A quantum Hall bilayer at total filling 2/3 of a Landau level that is 90% n = 1 and 10% n = 0, with bare Coulomb repulsion

Spin-polarized electrons, half in each of two infinite planes, are confined to a Landau level that is 90% n = 1 and 10% n = 0, at total filling ν = 2/3, with no tunnelling. Lengths are in magnetic lengths ℓ, and energies in e²/ℓ. The pair potential is v(r) = 1/r, with transform v̂(k) = 2π/k. The level's form factor is F = 1 − (9/20)x, with x = k². Between the layers it is v_o = v(√(r² + d²)), for separations d = 0.5, 1 and 3. We bound ε, the least interaction energy per particle less the uniform mean field, in this projected model.

Bounds are rounded outwards: lower ones and their terms down, and upper ones (the trial states' energies) up. Gaps and percentages come from the printed numbers.

A particle has on average aₘ ≥ 0 partners of relative angular momentum m in its own layer, and bₘ ≥ 0 in the other. The guiding centres Rⱼ have three nonnegative structure factors s = ⟨|Σⱼσⱼ exp(ik·Rⱼ)|²⟩/N, averaged over angles. In s₊, σ = 1 and the mean density's peak is removed; in s₋, σ = ±1 by layer; and in sₓ, σ flips the layer. With [f] = ∫s f exp(−x/2) dx, x = k² and Laguerre's Lₘ(x),

aₘ = 2/3 − 2(−1)ᵐ + ([Lₘ]₊ + [Lₘ]₋)/2, bₘ = 2/3 + ([Lₘ]₊ − [Lₘ]₋)/2, [Lₘ]ₓ = (−1)ᵐ(2 − bₘ).

The last relation holds because swapping a pair's labels is, by the statistics, swapping its positions. Likewise aₘ = 0 for even m. With U_± = F²(v̂ ± v̂_o)/(8π), ε = ε₀ + ([U₊]₊ + [U₋]₋)/2, where ε₀ = −½∫(U₊ + U₋) exp(−x/2) dx = −0.44336, rounded down. Since s ≥ 0, any W ≤ U has [W] ≤ [U], and any Y ≥ 0 has [Y] ≥ 0. A certificate is a W whose moment the constraints bound from below. Interval arithmetic proves each inequality for all x > 0.

d = 0.5.
W₊ = 0.05305L₀ + 0.00875L₁ + 0.0435L₂ + 0.0043L₃ = 0.1096 − 0.10865x + 0.0564x²/2 − 0.0043x³/6 ≤ U₊
W₋ = 0.03975L₀ + 0.00875L₁ + 0.0297L₂ + 0.0026L₃ = 0.0808 − 0.07595x + 0.0375x²/2 − 0.0026x³/6 ≤ U₋
Y = 0.0001L₀ ≥ 0

x | 0.5 | 1 | 2.3 | 2.5 | 4 | 8 | 13.3 | 48.8
U₊ | 0.3615 | 0.1215 | 0.0003 | 0.0036 | 0.1094 | 0.7428 | 1.979 | 16.20
W₊ | 0.0622 | 0.0284 | 0.0002 | 0.0030 | 0.0803 | 0.6783 | 1.967 | −21.32
U₋ | 0.0632 | 0.0298 | 0.0001 | 0.0013 | 0.0506 | 0.4522 | 1.428 | 15.24
W₋ | 0.0475 | 0.0232 | 0.00003 | 0.0013 | 0.0493 | 0.4513 | 1.368 | −9.333
Y | 0.0001 | 0.0001 | 0.0001 | 0.0001 | 0.0001 | 0.0001 | 0.0001 | 0.0001

So [W₊]₊ + [W₋]₋ − [Y]ₓ = 0.283 − 0.2192ν + 0.0134b₀ + 0.0175a₁ + 0.0138b₂ + 0.0069a₃ + 0.0017b₃, and ε ≥ −0.44336 + 0.06843 = −0.37493.

d = 1.
W₊ = 0.0515L₀ + 0.0105L₁ + 0.0395L₂ + 0.0045L₃ = 0.106 − 0.103x + 0.053x²/2 − 0.0045x³/6 ≤ U₊
W₋ = 0.0485L₀ + 0.0105L₁ + 0.0375L₂ + 0.0045L₃ = 0.101 − 0.099x + 0.051x²/2 − 0.0045x³/6 ≤ U₋

x | 0.5 | 1 | 2.3 | 2.6 | 4 | 8.7 | 11.6 | 15
U₊ | 0.3171 | 0.1034 | 0.0002 | 0.0054 | 0.0908 | 0.7579 | 1.351 | 2.179
W₊ | 0.0610 | 0.0288 | 0.0002 | 0.0042 | 0.0700 | 0.7218 | 1.306 | 1.992
U₋ | 0.1076 | 0.0478 | 0.0002 | 0.0036 | 0.0692 | 0.6825 | 1.264 | 2.090
W₋ | 0.0578 | 0.0268 | −0.0009 | 0.0028 | 0.0650 | 0.6759 | 1.213 | 1.822

So [W₊]₊ + [W₋]₋ = 0.294 − 0.212ν + 0.003b₀ + 0.021a₁ + 0.002b₂ + 0.009a₃, and ε ≥ −0.4434 + 0.0763 = −0.3671.

d = 3.
W₊ = 0.0467L₀ + 0.0078L₁ + 0.03865L₂ + 0.00455L₃ = 0.0977 − 0.09875x + 0.0523x²/2 − 0.00455x³/6 ≤ U₊
W₋ = W₊ ≤ U₋
Y = 0.0001L₀ ≥ 0

x | 0.5 | 1 | 2.5 | 3.7 | 7 | 9.4 | 9.5 | 15
U₊ | 0.2378 | 0.0794 | 0.0025 | 0.0577 | 0.4369 | 0.8508 | 0.8700 | 2.134
W₊ | 0.0548 | 0.0243 | 0.0024 | 0.0519 | 0.4277 | 0.8502 | 0.8694 | 1.941
U₋ | 0.1869 | 0.0719 | 0.0024 | 0.0573 | 0.4366 | 0.8506 | 0.8699 | 2.134
Y | 0.0001 | 0.0001 | 0.0001 | 0.0001 | 0.0001 | 0.0001 | 0.0001 | 0.0001

So [W₊]₊ + [W₋]₋ − [Y]ₓ = 0.2918 − 0.1954ν + 0.0001b₀ + 0.0156a₁ + 0.0091a₃, and ε ≥ −0.44336 + 0.08076 = −0.36260.

Upper bounds come from Hartree–Fock states. In a coherent one every electron is in the layers' even superposition, and in a staggered one each layer has its own shifted copy of the pattern.

State | d = 0.5 | d = 1 | d = 3
coherent uniform occupation | −0.2508 | −0.229 | −0.1927
coherent stripes | −0.3244 (period 4.9) | −0.298 (period 4.9) | −0.2506 (period 4.9)
coherent triangular Wigner crystal | −0.3333 (of holes) | −0.306 (of holes) | −0.2572 (of holes)
coherent triangular crystal of 2-particle bubbles | −0.3269 (of holes) | −0.301 (of holes) | −0.2530 (of holes)
coherent triangular crystal of 3-particle bubbles | −0.3101 (of holes) | −0.286 (of holes) | −0.2426 (of holes)
staggered stripes | −0.3110 (period 8) | −0.303 (period 5.2) | −0.3017 (period 4.8)
staggered triangular Wigner crystal | −0.3212 | −0.321 | −0.3214
staggered square Wigner crystal | −0.3191 | −0.319 | −0.3203
staggered square crystal of 2-particle bubbles | −0.3204 | −0.312 | −0.3016

Optimized lower bounds follow, first from the pair constraints up to a given m, and last with one group of them left out.

Constraints | d = 0.5 | d = 1 | d = 3 | Time
s ≥ 0 alone | −0.4434 | −0.444 | −0.4434 | –
m ≤ 1 | −0.4434 | −0.444 | −0.4434 | 0.09 s
m ≤ 3 | −0.3746 | −0.366 | −0.3625 | 0.1 s
m ≤ 5 | −0.3733 | −0.365 | −0.3625 | 0.1 s
m ≤ 7 | −0.3722 | −0.365 | −0.3625 | 0.3 s
m ≤ 11 | −0.3719 | −0.364 | −0.3609 | 0.3 s
m ≤ 15 | −0.3717 | −0.363 | −0.3601 | 0.6 s
m ≤ 19 | −0.3717 | −0.363 | −0.3601 | 0.8 s
m ≤ 19 without the statistics' zeros | −0.3738 | −0.365 | −0.3618 | –
m ≤ 18 without aₘ ≥ 0 | −0.3722 | −0.364 | −0.3609 | –
m ≤ 19 without bₘ ≥ 0 | −0.3789 | −0.365 | −0.3601 | –
m ≤ 19 without sₓ ≥ 0 | −0.3717 | −0.363 | −0.3601 | –

With gaps relative to the best trial energy:
At d = 0.5, −0.3717 ≤ ε ≤ −0.3333 (12%).
At d = 1, −0.363 ≤ ε ≤ −0.321 (13%).
At d = 3, −0.3601 ≤ ε ≤ −0.3214 (12%).

The first amplitudes at the relaxations' optima are uncertified, and 0 means under 0.0005.

m | 0 | 1 | 2 | 3 | 4 | 5 | 6 | 7
pseudopotential Vₘ in a layer | 0.622 | 0.441 | 0.433 | 0.310 | 0.261 | 0.231 | 0.209 | 0.193
d = 0.5, Vₘ across | 0.515 | 0.405 | 0.361 | 0.298 | 0.256 | 0.228 | 0.207 | 0.191
d = 0.5, aₘ | 0 | 0 | 0 | 0.41 | 0 | 4.90 | 0 | 0.84
d = 0.5, bₘ | 0 | 2.19 | 0 | 0.79 | 0.81 | 0 | 0 | 0
d = 1, Vₘ across | 0.436 | 0.363 | 0.319 | 0.277 | 0.245 | 0.221 | 0.202 | 0.188
d = 1, aₘ | 0 | 0.13 | 0 | 0 | 0 | 5.08 | 0 | 1.21
d = 1, bₘ | 0 | 2.05 | 0 | 1.34 | 0.47 | 0 | 0 | 0
d = 3, Vₘ across | 0.258 | 0.237 | 0.219 | 0.203 | 0.190 | 0.179 | 0.170 | 0.161
d = 3, aₘ | 0 | 0.12 | 0 | 0 | 0 | 5.10 | 0 | 1.19
d = 3, bₘ | 0.30 | 1.53 | 0 | 1.05 | 1.13 | 0 | 0 | 0